Two strictly correlated electrons in a dot of 11 squares

In the continuous plane, the density ρ is constant on unit squares, listed with their lowest corners: A (0,0) 0.25, B (1,0) 0.15, C (0,1) 0.6, D (1,1) 0.2, E (2,1) 0.1, F (0,2) 0.2, G (1,2) 0.15, H (2,2) 0.1, J (0,3) 0.1, K (1,3) 0.1, L (2,3) 0.05. Pairs at distance d repel with w = 1/d. V is the least mean repulsion of any plan, a joint distribution of the 2 positions with density ρ.

Bounds on V are rounded outwards (lower ones down, upper ones up). Gaps come from the printed numbers.

With ∫rρ = (2.1, 3.55) and ∫r²ρ ≈ 11.53, the mean d² of a pair is at most about 2(11.53 − 17.01/2) = 6.05, which would need a fixed centre of mass. As w is falling and convex in d², V ≥ 0.406.

A plan on cell centres becomes a continuous one, with the same distances, when all particles slide together across their cells. This one gives V ≤ 0.547:
probability | cells | d² | repulsion, rounded
0.2 | AD | 2 | 0.707
0.05 | AF | 4 | 0.500
0.15 | BF | 5 | 0.447
0.1 | CE | 4 | 0.500
0.15 | CG | 2 | 0.707
0.1 | CH | 5 | 0.447
0.1 | CJ | 4 | 0.500
0.1 | CK | 5 | 0.447
0.05 | CL | 8 | 0.354

For a lower bound, take any plan and round each coordinate up or down at random, independently and without bias, to a mesh of spacing h. That adds a variance of h²/6 on average, so if w″ ≤ κ the repulsion rises by at most κh²/6 for each pair and axis, or κh²/3 in all. Lowering 1/d to (3c² − d²)/(2c³) for d < c makes κ = 2/c³. Whatever the plan, each cell's weight goes equally to its corners, giving node occupations m. So for any potential u on the nodes, the rounded plan costs at least the mesh bound, Σmu + min(repulsion − Σu), minimized over all their configurations. For h = 1 and c = 2.2, with an optimal u rounded:
y = 0, x = 0, 1, 2: m = 0.0625, 0.1, 0.0375; u = 0.123, 0.15, 0.123
y = 1, x = 0, 1, 2, 3: m = 0.2125, 0.3, 0.1125, 0.025; u = 0.217, 0.311, 0.217, 0.086
y = 2, x = 0, 1, 2, 3: m = 0.2, 0.2875, 0.1375, 0.05; u = 0.264, 0.358, 0.264, 0.103
y = 3, x = 0, 1, 2, 3: m = 0.075, 0.1375, 0.1, 0.0375; u = 0.17, 0.217, 0.17, 0.076
y = 4, x = 0, 1, 2, 3: m = 0.025, 0.05, 0.0375, 0.0125; u = 0.039, 0.056, 0.039, 0
Rounded down, Σmu is 0.4581 and the minimum is −0.0342, with particles at (1, 2) and (1, 2).

Finer meshes, with upper bounds from sliding plans across cells of side h (the best of which stands for V in gap/V), give
h | nodes | c | mesh bound | κh²/3, rounded up | V ≥ | V ≤ | gap/V | time
1 | 19 | 2.2 | 0.423 | 0.063 | 0.360 | 0.547 | 40% | 0.02 s
1/2 | 59 | 2.1 | 0.446 | 0.018 | 0.428 | 0.481 | 11% | 0.02 s
1/3 | 121 | 2 | 0.4536 | 0.0093 | 0.4443 | 0.4709 | 5.7% | 0.05 s
1/4 | 205 | 2 | 0.4549 | 0.0053 | 0.4496 | 0.4679 | 3.9% | 0.1 s
1/6 | 439 | 1.9 | 0.4594 | 0.0027 | 0.4567 | 0.4658 | 2.0% | 0.4 s
1/8 | 761 | 1.9 | 0.4598 | 0.0016 | 0.4582 | 0.4650 | 1.5% | 0.9 s

Averages over the finest plan (uncertified):
one electron in | its partner's position | distance
A, around (0.5, 0.5) | (1.1, 2.4) | 2.1
B, around (1.5, 0.5) | (0.5, 2.2) | 2.0
C, around (0.5, 1.5) | (1.9, 2.2) | 2.2
D, around (1.5, 1.5) | (0.1, 2.0) | 2.0
E, around (2.5, 1.5) | (0.3, 1.7) | 2.2
F, around (0.5, 2.5) | (1.2, 0.7) | 2.1
G, around (1.5, 2.5) | (0.3, 0.8) | 2.1
H, around (2.5, 2.5) | (0.4, 1.4) | 2.4
J, around (0.5, 3.5) | (1.0, 1.3) | 2.3
K, around (1.5, 3.5) | (0.7, 1.2) | 2.4
L, around (2.5, 3.5) | (0.8, 1.6) | 2.6